Is there a complete gap above band 1 of an oblique lattice with plane group p1?

An atom in the infinite continuum has H = −∇² + V with

V = −1.5 sin x − sin y + 0.8 sin(x + y).

The coordinates are the phases bᵢ·r of the cell's reciprocal basis, so ∇² = ∂x² + 0.5∂x∂y + 2∂y², with energies in units of ħ²b₁²/2m. Reciprocal vectors G = (h, j) have integer entries, and |G|² = h² + 0.5hj + 2j². Bound Δ = min E₂(k) − max E₁(k), over the whole Brillouin zone of the primitive cell. Γ is the point k = 0.

Bounds are rounded outwards (lower ones down, upper ones up), and squared distances are rounded up. Percentages and bounds on Δ come from the printed numbers, unless marked “before rounding” or “by slope”.

Term by term V ≥ −(1.5×1 + 1×1 + 0.8×1) = −3.3, and subdividing the cell proves V ≥ v = −2.89. Treated as separate oscillators (uncertified), the wells give Δ ≈ 1.6.

well at (in units of π) | per primitive cell | V | curvatures κ | quanta √(2κ) | lowest level
(0.61, 0.67) | 1 | −2.89 | 1.26, 4.04 | 1.59, 2.84 | −0.68

Symmetry and time reversal leave 1/2 of the zone, a polygon with corners (4/31, −16/31), (−4/31, 16/31), (19/31, −14/31), (12/31, 14/31) and (12/31, −17/31), where |k|² ≤ 20/31. Plane waves up to a cutoff give upper bounds. On the rest H(k) ≥ d(G) = (|G| − |k|max)² − 2.89. If every d exceeds 0.5, subtracting Σ V|G⟩⟨G|V/(d − 0.5) over them (Schur) gives a lower matrix, whose levels below 0.5 are lower bounds at every k. Where a coarse search puts the edges, the two matrices give:

G² up to | waves | least d | E₁ at (1/2, −1/2) | E₂ at (1/2, −1/2)
5 | 13 | (√7 − 0.803)² − 2.89 ≈ 0.51 | [−193.937, −0.837] | [−193.803, 0.170]
10 | 27 | (√12.5 − 0.803)² − 2.89 ≈ 4.6 | [−0.8989, −0.8950] | [0.1005, 0.1028]
20.5 | 51 | (√22.5 − 0.803)² − 2.89 ≈ 12.6 | [−0.896496, −0.896477] | [0.101576, 0.101582]

With 51 waves, the symmetry points and corners show that Δ ≤ 0.102 + 0.897 = 0.999:

k | levels for V = 0 | E₁ | E₂
Γ | 0, 1 (×2) | [−1.044, −1.043] | [0.421, 0.422]
(1/2, 0) | 1/4 (×2) | [−1.033, −1.032] | [0.275, 0.276]
(0, 1/2) | 1/2 (×2) | [−0.905, −0.904] | [0.116, 0.117]
(1/2, −1/2) | 5/8 (×2) | [−0.897, −0.896] | [0.101, 0.102]
(4/31, −16/31) | 16/31 (×2) | [−0.905, −0.903] | [0.115, 0.116]
(19/31, −14/31) | 20/31 (×3) | [−0.902, −0.901] | [0.112, 0.113]

In between, use that H(k) − |k|² is affine in k. Cut the domain into six cells and freeze the lowest state of each centre. Its energy is at least E₁ and convex in k, so the corners prove E₁ ≤ −0.622:

corners | top Ritz value there
(0, 0), (−4/31, 16/31), (12/31, 14/31) | −0.858, −0.771, −0.745
(4/31, −16/31), (0, 0), (8/31, −1/31) | −0.667, −1.002, −0.986
(4/31, −16/31), (19/31, −14/31), (8/31, −1/31) | −0.742, −0.793, −0.890
(4/31, −16/31), (19/31, −14/31), (12/31, −17/31) | −0.839, −0.824, −0.894
(8/31, −1/31), (0, 0), (12/31, 14/31) | −1.008, −0.964, −0.671
(8/31, −1/31), (19/31, −14/31), (12/31, 14/31) | −1.006, −0.637, −0.622

For E₂, cut the domain afresh, and in each cell add to the lower matrix a large multiple of the projector on the centre's lowest state. That has rank one, so the least eigenvalue μ is still at most E₂. For any point c, μ − |k − c|² is concave in k, so its least value at the corners bounds the whole cell. With rounded entries this gives E₂ ≥ −0.472:

corners | μ there | c | squared distance to c | least difference
(0, 0), (−4/31, 16/31), (12/31, 14/31) | 0.418, −0.007, 0.107 | (0.02, 0.47) | 0.447, 0.024, 0.133 | −0.031
(4/31, −16/31), (0, 0), (8/31, −1/31) | −0.065, 0.401, 0.327 | (0.14, −0.46) | 0.007, 0.411, 0.406 | −0.079
(4/31, −16/31), (19/31, −14/31), (8/31, −1/31) | 0.063, 0.032, 0.313 | (0.38, −0.45) | 0.081, 0.055, 0.339 | −0.026
(4/31, −16/31), (19/31, −14/31), (12/31, −17/31) | 0.111, 0.112, 0.107 | (0.37, −0.48) | 0.066, 0.065, 0.010 | 0.045
(8/31, −1/31), (0, 0), (12/31, 14/31) | 0.333, 0.392, 0.030 | (0.3, 0.35) | 0.303, 0.388, 0.033 | −0.003
(8/31, −1/31), (19/31, −14/31), (12/31, 14/31) | 0.313, −0.092, −0.059 | (0.5, −0.01) | 0.063, 0.378, 0.413 | −0.472

Conversely, E₁ ≥ −0.896496 at (1/2, −1/2) and E₂ ≤ 0.101582 there too, so Δ ≤ 0.998078. The slack is the distance to that, as a share of its size. Now bisect the worst cell repeatedly, each half keeping its parent's bound if that is better. Here the corner values and distances aren't rounded. For comparison, the last column uses only that √(E + 2.89) has slope at most 1 in k, with at least as many cells.

cells | max E₁ ≤ | min E₂ ≥ | Δ ≥ | slack | time | Δ ≥, by slope
3 + 3 | −0.332 | −0.683 | −0.351 | 135% | 22 ms | −4.596
6 + 6 | −0.622 | −0.471 | 0.151 | 85% | 58 ms | −2.764
24 + 24 | −0.824 | 0.047 | 0.871 | 13% | 0.3 s | −0.486
100 + 100 | −0.8934 | 0.1013 | 0.9947 | 0.34% | 1.2 s | 0.419
400 + 400 | −0.896477 | 0.101576 | 0.998053 | 0.0025% | 4.8 s | 0.771

So 0.998053 ≤ Δ ≤ 0.998078, and the gap is complete. Before rounding, the cutoff's uncertainty in the two levels behind the upper bound makes up nearly all of this interval. Discarding the cells whose bounds rule them out puts the maximum within 0.064 of (1/2, −1/2) and the minimum within 0.016 of (1/2, −1/2), up to symmetry. The oscillator estimate is about 1.6 times the gap.

The same proof at other depths gives:

V scaled by | max E₁ | min E₂ | Δ
0.25 | [0.378, 0.380] | [0.393, 0.397] | [0.013, 0.019]
0.5 | [−0.009, −0.006] | [0.452, 0.454] | [0.458, 0.463]
0.75 | [−0.439, −0.434] | [0.304, 0.307] | [0.738, 0.746]
1 | [−0.896496, −0.896477] | [0.101576, 0.101582] | [0.998053, 0.998078]